H, 0.75 bohr off the centre of a cavity of radius 1: a two-sided bound from Temple's inequality, and the terms that raise the lower bound

An electron moves at distance a from a nucleus A of charge 1, fixed on the z axis at z = −0.375. Its distance from the point B on that axis at z = 0.375 is b, and a hard wall confines it to b ≤ 1. E is the ground-state energy. In atomic units
  H = −∇²/2 + V, with V = −1/a.
The task is to bound E from both sides, without a basis set. Proved bounds are rounded outwards at each step, starting from unrounded values. The window and the final percentages come from the printed energies, and a number after “at most” is rounded up.

The configurations are |a − b| ≤ 0.75 ≤ a + b with b ≤ 1. Let c = (a² + b² − 0.5625)/(2ab), the cosine of the angle between the directions to A and B. The lowest state is unique and has no nodes, so it is a function of a and b. With Δ = ∇²,
  |∇a|² = 1, |∇b|² = 1, ∇a·∇b = c, Δa = 2/a, Δb = 2/b.

Let E₁ be the next level among states of this form, or the start of their continuum if there is none. On these states (H − E)(H − E₁) ≥ 0, as no level lies between. For a trial state with mean ⟨H⟩ < E₁ and variance σ² = ⟨H²⟩ − ⟨H⟩², that gives
  ⟨H⟩ − σ²/(E₁ − ⟨H⟩) ≤ E ≤ ⟨H⟩ (Temple's inequality).
E₁ may be replaced by a proved lower bound that is still above ⟨H⟩, but not by a variational estimate, which is too high. So first bound E₁ from below.

Share the kinetic energy between K = −κ∇²/2 − 1/a and L = −η²∇²/2, with κ + η² = 1.
Take K first, without the wall. This is hydrogen-like, with levels −1/(2κn²), and among all states with this angular momentum about the axis there is one with n = 1 below those with n = 2. So its two lowest levels are at least K₀ = −1/(2κ) and K₁ = −1/(8κ).
Now take L. The kinetic energy's levels are η²j²/2, where for the two lowest of this symmetry j is the first zero of the Bessel function of order 1/2 (j² > 9.86) or 3/2 (j² > 20.19). So its two lowest levels are at least L₀ = 4.93η² and L₁ = 10.09η².
By Weyl's inequality, E₁ is at least K₁ + L₀ and at least K₀ + L₁. Scan η from 0 to 0.95 in steps of 0.05. Some of the results, including the best, are:
  η | K₁ + L₀ | K₀ + L₁
  0 | −0.13 | −0.50
  0.3 | 0.30 | 0.35
  0.6 | 1.57 | 2.85
  0.9 | 3.33 | 5.54
The best is η = 0.9, which proves E₁ ≥ 5.54.

So use E₁ ≥ 5.54. Now take ψ = wP exp(−S), where w = 1 − b² vanishes on the wall. For any function g,
  H(g exp(−S)) = (Wg + ∇S·∇g − Δg/2) exp(−S), with W = V + ΔS/2 − |∇S|²/2.
The variance is the mean square of Hψ/ψ − ⟨H⟩, the deviation of the local energy. Each round shows how much of it lies in a few regions, but chooses its term by scanning a fixed list of 9 terms for P and 2 for S. A constant in a denominator is tried at two values, and the better is used. Terms are ranked by the lower bound that they give. The best term, one of the next four, the one with the lowest ⟨H⟩ and a few drawn at random are shortlisted and optimized more thoroughly, and the best of them is kept. A large variational calculation, which is no part of the proof, is done first to set the regions and the constants, to measure gains and to judge when to stop.
The tables below are only computed. Those of the shortlists use unrounded values, and leave out near-ties with the best. For each state that is kept, P is optimized again after S is rounded, and ⟨H⟩ and σ² are enclosed by quadrature with rigorous error bounds.

Start with S = 1.1a and P = 1.
Then ⟨H⟩ ≈ 3.771 and σ² ≤ 2.66. Temple's correction is at most 2.66/1.76 ≤ 1.52, which proves 2.25 ≤ E ≤ 3.78.

Round 1. The variance in a few regions, which may overlap, is:
  region | probability | share of σ² | mean deviation there
  a < 0.39 | 15% | 28% | 1.8
  a > 1.2 | 5% | 7% | −0.7
  b > 0.76 | 11% | 59% | 2.4
With all the parameters optimized again for each shortlisted term:
  term | its coefficient | ⟨H⟩ | σ² | lower bound
  a⁴ in P | −0.040 | 3.7695 | 2.46 | 2.38
  b² in P | −0.36 | 3.5410 | 0.140 | 3.471
  b² in S | 0.48 | 3.5395 | 0.149 | 3.465
  ab⁴ in P | −0.17 | 3.6523 | 1.30 | 2.963
Keep b² in P, although b² in S gives a lower ⟨H⟩. Rounded, S = 0.6a and P = 1 − 0.35b².
Then ⟨H⟩ ≈ 3.54214 and σ² ≤ 0.143. Temple's correction is at most 0.143/1.99 ≤ 0.0719, which proves 3.4702 ≤ E ≤ 3.5422.

Round 2. The variance in a few regions, which may overlap, is:
  region | probability | share of σ² | mean deviation there
  a < 0.39 | 9% | 48% | 0.13
  a > 1.2 | 8% | 11% | −0.36
  b > 0.76 | 9% | 37% | 0.15
With all the parameters optimized again for each shortlisted term:
  term | its coefficient | ⟨H⟩ | σ² | lower bound
  a² in S | −0.096 | 3.53584 | 0.100 | 3.4859
  a² in P | 0.036 | 3.53797 | 0.117 | 3.4797
  a³ in P | 0.014 | 3.53862 | 0.122 | 3.4777
  b⁴ in P | 0.035 | 3.53874 | 0.128 | 3.4748
  1/(0.5 + a) in P | 0.15 | 3.53412 | 0.0647 | 3.5019
Keep 1/(0.5 + a) in P. Rounded, S = 0.4a and P = 1 − 0.42b² + 0.16/(0.5 + a).
Then ⟨H⟩ ≈ 3.53378 and σ² ≤ 0.0646. Temple's correction is at most 0.0646/2.00 ≤ 0.0323, which proves 3.5014 ≤ E ≤ 3.5338.

Round 3. The variance in a few regions, which may overlap, is:
  region | probability | share of σ² | mean deviation there
  a < 0.39 | 8% | 28% | 0.11
  a > 1.2 | 9% | 16% | −0.06
  b > 0.76 | 9% | 56% | 0.17
With all the parameters optimized again for each shortlisted term:
  term | its coefficient | ⟨H⟩ | σ² | lower bound
  a² in P | 0.019 | 3.53325 | 0.0577 | 3.5045
  b⁴ in P | 0.096 | 3.53053 | 0.0221 | 3.5195
  a⁴ in P | 0.0049 | 3.53329 | 0.0563 | 3.5052
  1/(2 + a) in P | −0.56 | 3.53345 | 0.0596 | 3.5037
Keep b⁴ in P. Rounded, S = 0.3a and P = 1 − 0.57b² + 0.21/(0.5 + a) + 0.095b⁴.
Then ⟨H⟩ ≈ 3.53056 and σ² ≤ 0.0225. Temple's correction is at most 0.0225/2.00 ≤ 0.0113, which proves 3.5192 ≤ E ≤ 3.5306.
In one more round, the best term closes less than a fifth of the gap from the last table's best bound to the large calculation's E, so stop here.

The window is 0.011 wide. The large variational calculation gives E ≈ 3.5300 and E₁ ≤ 8.43 (computed). So 95% of the window lies below E, and a better bound on E₁ could cut Temple's correction by at most 59%.